Four spinless fermions on a ring with a well

Four spinless fermions (ħ = m = 1) move in the continuum on a ring of circumference 12, with −6 ≤ x ≤ 6, in the potential v(x) = −2χ[−0.25, 0.25], where χ is 1 on its interval and 0 elsewhere. They have the softened dipolar repulsion w(r) = 2/(r² + 0.5625)^(3/2) along the chord r = (12/π)|sin(πΔx/12)|. E is the lowest level without flux. What does a flux Φ of half a quantum do?

Bounds, including those on w and one-particle levels, are rounded outwards (lower ones down, upper ones up). Gaps come from the printed numbers.

The lowest one-particle levels are:
Φ | orbital | free wavenumber | energy to first order in v | certified at least
0 | 1 | 0 | 0 − 0.083 | −0.379
0 | 2, 3 | ±(1/6)π | 0.137 − 0.083 ± 0.082 | 0.051, 0.136
0 | 4, 5 | ±(1/3)π | 0.548 − 0.083 ± 0.080 | 0.426, 0.544
0 | 6, 7 | ±(1/2)π | 1.234 − 0.083 ± 0.075 | 1.104, 1.224
½ | 1, 2 | ±(1/12)π | 0.034 − 0.083 ± 0.083 | −0.379, 0.034
½ | 3, 4 | ±(1/4)π | 0.308 − 0.083 ± 0.081 | 0.198, 0.306
½ | 5, 6 | ±(5/12)π | 0.857 − 0.083 ± 0.078 | 0.729, 0.850
Dropping w gives E ≥ −0.379 + 0.051 + 0.136 + 0.426 = 0.234, and w ≥ w(12/π) ≥ 0.033 for each of six pairs raises that to 0.432.

A preliminary trial state gives E ≤ 1.07. Bazley's inequality w ≥ P[P(w + c)⁻¹P]⁻¹P − c holds for any projection P and shift c > 0. If P keeps the orbital products with energy under the cutoff 1.07 + 6c, all others stay at or above 1.07, and a finite matrix gives the bound. Projected singly, the pairs in the orbitals (1,2,3,4), even or odd under exchange, would trade means for harmonic means:
pair | number | ⟨w⟩ | 1/⟨1/(w + 0.05)⟩ − 0.05
(1,2) odd | 1 | 0.123 − 0.051 ≈ 0.072 | 0.051
(1,3) odd | 1 | 0.317 − 0.125 ≈ 0.192 | 0.091
(1,4) odd | 1 | 0.370 − 0.178 ≈ 0.192 | 0.088
(2,3) odd | 1 | 0.555 − 0.431 ≈ 0.124 | 0.065
(2,4) odd | 1 | 0.659 − 0.472 ≈ 0.187 | 0.087
(3,4) odd | 1 | 0.670 − 0.508 ≈ 0.162 | 0.068
First order is about 0.234 + 0.072 + 0.192 + 0.192 + 0.124 + 0.187 + 0.162 ≈ 1.163. The cutoff 1.37 keeps eleven states and gives 0.859. The best trial state's main configurations in the first eight orbitals have these uncertified weights.
orbitals | energy | in that matrix's lowest state | in the best trial state
(1,2,3,4) | −0.379 + 0.051 + 0.136 + 0.426 = 0.234 | 0.9899 | 0.9522
(1,2,4,7) | −0.379 + 0.051 + 0.426 + 1.224 = 1.322 | 0.0048 | 0.0133
(1,2,3,6) | −0.379 + 0.051 + 0.136 + 1.104 = 0.912 | 0.0012 | 0.0052
(1,2,5,6) | −0.379 + 0.051 + 0.544 + 1.104 = 1.320 | 0.0017 | 0.0041
(1,3,5,7) | −0.379 + 0.136 + 0.544 + 1.224 = 1.525 | left out | 0.0025
(1,4,6,7) | −0.379 + 0.426 + 1.104 + 1.224 = 2.375 | left out | 0.0022
(1,3,4,6) | −0.379 + 0.136 + 0.426 + 1.104 = 1.287 | 0.0003 | 0.0020
all others | – | 0.0021 | 0.0185

Rayleigh–Ritz gives upper bounds, and gaps are relative to w's effect, 0.819.
c | cutoff | states | lower | upper | gap | time
0.05 | 1.37 | 11 | 0.85 | 1.13 | 34% | 50 ms
0.2 | 2.27 | 30 | 0.95 | 1.11 | 20% | 60 ms
0.5 | 4.07 | 108 | 1.023 | 1.065 | 5.1% | 80 ms
1 | 7.07 | 354 | 1.0454 | 1.0553 | 1.2% | 0.16 s
2 | 13.07 | 1325 | 1.0516 | 1.0534 | 0.22% | 1.2 s
At the fixed cutoff 7.07, c = 0.05 gives 1.0329, c = 0.5 gives 1.0421, c = 1 gives 1.0454 and c = 1.1 gives only the omitted states' 7.07 − 6 × 1.1 = 0.47. Altogether 1.0516 ≤ E ≤ 1.0534.

The same method encloses the other state.
state | bound without w | main orbitals and weight | lower | upper | minus E
lowest level at Φ = ½ | 0.159 | (1,2,3,4), 93% | 1.0029 | 1.0049 | [−0.0505, −0.0467]
The flux lowers the ground state by between 0.0467 and 0.0505.

Other repulsions give:
w | ground state at Φ = 0 | at Φ = ½ | shift
0.2/(r² + 0.5625)^(3/2) | [0.32652, 0.32704] | [0.25497, 0.25552] | [−0.07207, −0.07100]
0.5/(r² + 0.5625)^(3/2) | [0.4575, 0.4589] | [0.3915, 0.3931] | [−0.0674, −0.0644]
1/(r² + 0.5625)^(3/2) | [0.6646, 0.6675] | [0.6059, 0.6091] | [−0.0616, −0.0555]
3/(r² + 0.5625)^(3/2) | [1.4049, 1.4138] | [1.3622, 1.3716] | [−0.0516, −0.0333]